Casimir bounds for spins 1 on a polyhedron of 8 triangles, 1 quadrilateral and 2 pentagons

All 10 sites have spin s = 1. H = Σ J Sᵢ·Sⱼ over 19 bonds:
J = 3 on 1–2, 3–4, 3–5, 7–8, 7–9
J = 2 on 1–6, 1–7, 2–3, 2–10, 3–10, 4–5, 4–6, 5–6, 5–10, 6–7, 6–8, 8–9, 8–10, 9–10
Bound E₀, the lowest of its 59,049 energies, by splitting H into solvable pieces.

Bounds are rounded outwards (lower ones down, upper ones up). Gaps, the slack and its shares come from the printed numbers.

If H is a sum of pieces, E₀ is at least the sum of their lowest eigenvalues. S(A) sums the spins on the sites A, so S(A)² = Σ s(s+1) + 2Σ Sᵢ·Sⱼ. Two such spins of sizes a and b, coupled to c (written a ⊗ b → c), have S(A)·S(B) = [c(c+1) − a(a+1) − b(b+1)]/2. Images are under (1 2)(3 7)(4 9)(5 8)(6 10).

Minimizing each bond, E₀ ≥ −5×3×1×(1 + 1) − 14×2×1×(1 + 1) = −86. That would need S₆·S(1,4,5,7,8) = −5×2 = −10, below its minimum −6.

A star is a site with some of its neighbours. A linear program shares the couplings among stars:
  2 S₃·S(2,4,5,10) ≥ −2×1×(4 + 1) = −10; likewise S₇·S(1,6,8,9)
  S₅·S(3,4,6,10) ≥ −1×(4 + 1) = −5; likewise S₈·S(6,7,9,10)
  0.5 S₆·S(1,4,5,8) ≥ −0.5×1×(4 + 1) = −2.5; likewise S₁₀·S(2,5,8,9)
  S₄·S(3,5,6) ≥ −1×(3 + 1) = −4; likewise S₉·S(7,8,10)
  0.5 S₆·S(4,5,8) ≥ −0.5×1×(3 + 1) = −2; likewise S₁₀·S(5,8,9)
  1.5 S₁·S(2,6) ≥ −1.5×1×(2 + 1) = −4.5; likewise S₂·S(1,10)
Pairs in several pieces get their full J: 2×1.5 = 3 on 1–2; 1.5 + 0.5 = 2 on 1–6; 2 + 1 = 3 on 3–4, 3–5; 2×1 = 2 on 4–5; 1 + 2×0.5 = 2 on 4–6, 5–6, 5–10 (and pairs equivalent by symmetry). So E₀ ≥ −2×10 − 2×5 − 2×2.5 − 2×4 − 2×2 − 2×4.5 = −56. No weights do better: ⟨Sᵢ·Sⱼ⟩ = −2 on 1–2, 3–5, 4–6, 7–8, 9–10; −1 on 1–6, 1–7, 2–3, 2–10, 3–4, 3–10, 4–5, 5–6, 5–10, 6–7, 6–8, 7–9, 8–9, 8–10 obeys all such inequalities at this energy. But it makes S(3,4,5)² = 6 + 2×(−2×1 − 2) = −2, below its minimum 0.

Adding triangles:
  0.5 S₆·S(1,4,5,8) ≥ −0.5×1×(4 + 1) = −2.5; likewise S₁₀·S(2,5,8,9)
  1.5 S₆·S(4,5,7,8) ≥ −1.5×1×(4 + 1) = −7.5; likewise S₁₀·S(3,5,8,9)
  1.5 S₁·S(2,6,7) ≥ −1.5×1×(3 + 1) = −6; likewise S₂·S(1,3,10)
  0.5 S₃·S(2,4,5) ≥ −0.5×1×(3 + 1) = −2; likewise S₇·S(1,8,9)
  0.5 S₃·S(4,5,10) ≥ −0.5×1×(3 + 1) = −2; likewise S₇·S(6,8,9)
  S(3,4,5)² ≥ 0; likewise S(7,8,9)²
Pairs in several pieces get their full J: 2×1.5 = 3 on 1–2; 1.5 + 0.5 = 2 on 1–6, 1–7, 3–10, 4–6, 5–6, 5–10; 2 + 2×0.5 = 3 on 3–4, 3–5 (and pairs equivalent by symmetry). Subtract the squares' s(s+1) terms, 6×2 = 12. So E₀ ≥ −2×2.5 − 2×7.5 − 2×6 − 2×2 − 2×2 − 12 = −52. Bicliques such as S(1,8)·S(6,7) gain nothing.

Any state's mean energy bounds E₀ from above. A collinear state with 2, 4, 5, 7, 8 down frustrates 1–6, 3–10, 4–5, 7–8, 9–10 and gives −4×3 − 10×2 + 4×2 + 3 = −21. In a coupled state Sᵢ acts as gᵢS(A) (projection theorem), with g = 1 at first. Joining A to B adds the energy K times the product S(A)·S(B), where K = Σ J gᵢgⱼ over the bonds between them:
  Align S(3,6) to 2: g = 1/2.
  Align S(4,5) to 2: g = 1/2, inner bonds 2×1 = 2.
  Align S(7,10) to 2: g = 1/2.
  Align S(8,9) to 2: g = 1/2, inner bonds 2×1 = 2.
  S₁ with S₂, 1 ⊗ 1 → 0: product (0 − 2 − 2)/2 = −2, K = 3, energy −6.
  S(7,10) with S(8,9), 2 ⊗ 2 → 0: product (0 − 6 − 6)/2 = −6, K = 2×3×(1/2)×(1/2) + 2×2×(1/2)×(1/2) = 2.5, energy −15.
  S(3,6) with S(4,5), 2 ⊗ 2 → 0: product (0 − 6 − 6)/2 = −6, K = 2×3×(1/2)×(1/2) + 2×2×(1/2)×(1/2) = 2.5, energy −15.
So E₀ ≤ 2×2 − 6 − 2×15 = −32, with S = 0.

method | certified E₀ | relative gap to −34.336
19 bonds | ≥ −86.000 | 150%
+ 112 stars | ≥ −56.000 | 63%
+ 8 triangles | ≥ −52.000 | 51%
+ 7 bicliques | ≥ −52.000 | 51%
+ mixtures of S(A)², S(B)², S(A)·S(B) (0.6 s) | ≥ −37.618 | 9.6%
SDP, ⟨O†O⟩ ≥ 0 for O linear in the spins (25 moments, <0.1 s) | ≥ −46.713 | 36%
SDP, O quadratic (560 moments, 0.3 s) | ≥ −35.604 | 3.7%
collinear | ≤ −21.000 | 39%
coupled | ≤ −32.000 | 6.8%
matrix-product state (51 multiplets kept, S = 0, 0.6 s) | ≤ −34.336 | 0

Uncertified ⟨Sᵢ·Sⱼ⟩, averaged over images, in the matrix-product state (coupled state in brackets): −1.836 (−2.000) on 1–2, −0.010 (0.000) on 1–6, −0.613 (0.000) on 1–7, −1.614 (−1.500) on 3–4, −0.869 (−1.500) on 3–5, −0.053 (0.000) on 3–10, 0.505 (1.000) on 4–5, −0.969 (−1.500) on 4–6, −1.324 (−1.500) on 5–6, −1.018 (0.000) on 5–10. The last split's slack, −34.336 + 52 = 17.664, divides among its pieces by how far their means in that state (from unrounded correlations) exceed their minima:
piece | mean | minimum | share with images
1.5 S₆·S(4,5,7,8) | −5.04 | −7.5 | 28%
1.5 S₁·S(2,6,7) | −3.7 | −6 | 26%
S(3,4,5)² | 2.04 | 0 | 23%
0.5 S₆·S(1,4,5,8) | −1.66 | −2.5 | 10%
0.5 S₃·S(4,5,10) | −1.27 | −2 | 8%
0.5 S₃·S(2,4,5) | −1.55 | −2 | 5%